First stop band for sound in a laminate of four layers

Longitudinal waves cross an infinite laminate of period 1, obeying −(p u′)′ = λ w u with λ = (2πν)². Its layers have thicknesses d = 0.2, 0.1, 0.5 and 0.2, moduli p = 1, 10, 1 and 4, and densities w = 5, 1.5, 5 and 12. Bound the frequencies ν₁ and ν₂ at the edges of the first gap.

Bounds are rounded outwards (lower ones down, upper ones up). Percentages come from the printed numbers, and those after “at least” are rounded down.

The edges are the two lowest antiperiodic eigenvalues λⱼ = 1/xⱼ, and by Hadamard's theorem the period's transfer matrix has (2 + tr T)/4 = Π(1 − λxⱼ). A layer with r = d/p, m = wd and φ² = λrm multiplies (u, pu′) by [[cos φ, r sin φ/φ], [−λm sin φ/φ, cos φ]]. The running product T is a power series with exact rational coefficients, shown here cut short and rounded:

through layer | r | m | T₁₁ | T₁₂ | T₂₁ | T₂₂
1 | 0.2 | 1 | 1 − 0.1λ + 0.0016667λ² | 0.2 − 0.0066667λ | −λ + 0.033333λ² | 1 − 0.1λ + 0.0016667λ²
2 | 0.01 | 0.15 | 1 − 0.11075λ + 0.0020776λ² | 0.21 − 0.0078192λ | −1.15λ + 0.049121λ² | 1 − 0.13075λ + 0.0027493λ²
3 | 0.5 | 2.5 | 1 − 1.3108λ + 0.28075λ² | 0.71 − 0.30861λ | −3.65λ + 1.5656λ² | 1 − 1.2808λ + 0.27850λ²
4 | 0.05 | 2.4 | 1 − 1.5533λ + 0.44193λ² | 0.76 − 0.41625λ | −6.05λ + 4.9784λ² | 1 − 3.0448λ + 1.1307λ²

The full, unrounded product has
(2 + tr T)/4 ≈ 1 − 1.1495 λ + 0.3931532 λ² − 0.05160221 λ³ + 0.003564439 λ⁴ − 0.0001520527 λ⁵ + …

The xⱼ are the Green's operator's eigenvalues, all positive, and Newton's identities give its traces sₙ = Σ xⱼⁿ:
s₁ = Σr Σm/4 = 0.76×6.05/4 = 1.1495
s₂ ≈ 1.1495 s₁ − 0.3931532 × 2 ≈ 0.5350439
s₃ ≈ 1.1495 s₂ − 0.3931532 s₁ + 0.05160221 × 3 ≈ 0.3179100
s₄ ≈ 1.1495 s₃ − 0.3931532 s₂ + 0.05160221 s₁ − 0.003564439 × 4 ≈ 0.2001423
s₅ ≈ 1.1495 s₄ − 0.3931532 s₃ + 0.05160221 s₂ − 0.003564439 s₁ + 0.0001520527 × 5 ≈ 0.1293486

Since x₁ ≤ s₁, ν₁ ≥ 0.148 (Lyapunov, Krein). The ratio sₙ/sₙ₋₁ bounds x₁ from below, being a weighted mean of the xⱼ. Likewise the roots of (s₃ − xs₂)(s₅ − xs₄) = (s₄ − xs₃)² are Ritz values, and bound x₁ and x₂ from below. From these s₂ to s₅, x² − 0.927186x + 0.176844 ≈ 0, so x₁ ≥ 0.65871 and x₂ ≥ 0.268. Each leaves less of s₅ for the other: x₁⁵ + x₂⁵ ≤ s₅, with x₂ ≤ x₁, gives x₁ ≤ 0.66286 and x₂ ≤ 0.352. The exact traces confirm all four. Without rounding, in terms of ν = 1/(2π√x), and ending at other traces, against a true gap of about 0.09295 (uncertified, from the roots of 2 + tr T):

last trace | ν₁ | ν₂ | share of the gap proved
1 | ≥ 0.148 | ≥ 0.209 | none
2 | [0.186, 0.234] | ≥ 0.221 | none
3 | [0.192, 0.207] | ≥ 0.230 | 24.7%
4 | [0.1946, 0.1992] | [0.242, 0.462] | 46.0%
5 | [0.19548, 0.19610] | [0.268, 0.308] | 77.4%
6 | [0.195654, 0.195704] | [0.2840, 0.2913] | 95.0%
7 | [0.1956695, 0.1956733] | [0.2877, 0.2891] | 99.0%
8 | [0.1956706, 0.1956710] | [0.28847, 0.28869] | 99.8%
9 | [0.1956707, 0.1956709] | [0.288591, 0.288629] | 99.97%

Nine traces take 48 ms and forbid 0.1956709 < ν < 0.288591, a band 38% as wide as its central frequency. By their upper bounds, the two edges supply at least 57% and 26% of s₁, and 91% and 8.8% of s₃. The travel time is Σ√(rm) ≈ 0.447 + 0.0387 + 1.12 + 0.346, so Bragg's condition gives ν ≈ 0.256, inside the gap.